An electron in a layer with a Coulomb-like wall potential and an electric field: local-energy bounds

In effective atomic units, H = −½ d²/dz² − 0.25/z + ½z − 0.5/(4 − z) acts in the 1D continuum region 0 < z < 4, with ψ = 0 on both walls. The electric force is 0.5, towards the left wall. Bound E, the second level, from both sides.

Bounds are rounded outwards (lower ones down, upper ones up). Gaps come from the printed numbers.

Put z = 4x and write ψ = f(x). On 0 < x < 1,
  Hf = [−(x − x²)f″ − (2 + 2x − 64x² + 64x³)f]/(32x − 32x²).
The boundary conditions are f(0) = 0 and f(1) = 0. Any such f with one simple node and a bounded local energy e = Hf/f is the second eigenfunction of H − e, with eigenvalue 0, so E lies between the extremes of e. The node is put at x = 2/5. For e to stay finite, f needs f″(0) = −2f′(0), f″(1) = 4f′(1) and f″(2/5) = 0.

Degree 6 allows:
  f = x(1 − x)(2 − 5x)(20 + 50x − 127x² + 66x³) = 40x − 40x² − 504x³ + 1271x⁴ − 1097x⁵ + 330x⁶,
  f′ = 40 − 80x − 1512x² + 5084x³ − 5485x⁴ + 1980x⁵,
  f″ = −80 − 3024x + 15252x² − 21940x³ + 9900x⁴,
  (32x − 32x²)·Hf = 2944x² − 14628x³ + 30538x⁴ − 61884x⁵ + 125034x⁶ − 152212x⁷ + 91328x⁸ − 21120x⁹,
  e = (736 − 345x + 1666x² − 4064x³ + 2112x⁴)/(320 + 800x − 2032x² + 1056x³).
Expand both polynomials in x^j(1 − x)^(4 − j):
j | numerator | denominator | ratio
0 | 736 | 320 | 2.30
1 | 2599 | 2080 | 1.25
2 | 5047 | 2288 | 2.21
3 | 1177 | 672 | 1.75
4 | 105 | 144 | 0.73
The denominators are positive, so f has no other zero and e is a weighted mean of the ratios. Rows 4 and 0, rounded outwards, prove 0.72 ≤ E ≤ 2.30.

Degree 9 does better:
  f = x(1 − x)(2 − 5x)(16 + 40x − 60x² − 127x³ + 295x⁴ − 205x⁵ + 50x⁶) = 32x − 32x² − 320x³ + 366x⁴ + 1179x⁵ − 3110x⁶ + 3010x⁷ − 1375x⁸ + 250x⁹,
  f′ = 32 − 64x − 960x² + 1464x³ + 5895x⁴ − 18660x⁵ + 21070x⁶ − 11000x⁷ + 2250x⁸,
  f″ = −64 − 1920x + 4392x² + 23580x³ − 93300x⁴ + 126420x⁵ − 77000x⁶ + 18000x⁷,
  (32x − 32x²)·Hf = 1856x² − 3560x³ − 23376x⁴ + 95358x⁵ − 171954x⁶ + 255652x⁷ − 372766x⁸ + 411930x⁹ − 281140x¹⁰ + 104000x¹¹ − 16000x¹²,
  e = (464 + 1198x − 3237x² + 3245x³ − 5969x⁴ + 9490x⁵ − 6560x⁶ + 1600x⁷)/(256 + 640x − 960x² − 2032x³ + 4720x⁴ − 3280x⁵ + 800x⁶).
Expand both polynomials in x^j(1 − x)^(7 − j):
j | numerator | denominator | ratio
0 | 464 | 256 | 1.813
1 | 4446 | 2432 | 1.828
2 | 13695 | 8256 | 1.659
3 | 21270 | 11728 | 1.814
4 | 14841 | 8752 | 1.696
5 | 6397 | 4064 | 1.574
6 | 1744 | 1104 | 1.580
7 | 231 | 144 | 1.604
Rows 5 and 1, rounded outwards, prove 1.574 ≤ E ≤ 1.829.

The next level is Δ ≈ 1.44 higher. Polynomials that share a numerical solution's node, near x = 0.4111, are fitted to flatten e about its energy. Checked exactly, they give:
degree | lower | upper | gap/Δ | seconds
8 | 1.60 | 1.76 | 0.11 | 0.01
10 | 1.681 | 1.694 | 0.0090 | 0.02
12 | 1.68712 | 1.68737 | 1.7e-4 | 0.03
14 | 1.687239 | 1.687253 | 9.7e-6 | 0.05
17 | 1.687245840 | 1.687245902 | 4.3e-8 | 0.08

At E ≈ 1.687 the eigenfunction's series begins x − x² − 9.33x³ + 11.4x⁴ + 22.7x⁵, and f/32 begins x − x² − 10x³ + 11.4x⁴ + 36.8x⁵. The printed f of degree 9 has ⟨z⟩ ≈ 2.193, against 2.201 for the eigenfunction (both uncertified). Its bounds are 0.18 Δ apart, while its mean energy is only 3.9e-4 Δ above E (from unrounded values). With the node held at 2/5, the fit of degree 17 gives only 1.63 ≤ E ≤ 1.81, a gap of 0.13 Δ.

Local-energy bounds on the first levels:
level | lower | upper
1 | 0.7363 | 0.7364
2 | 1.6872 | 1.6873
3 | 3.1257 | 3.1258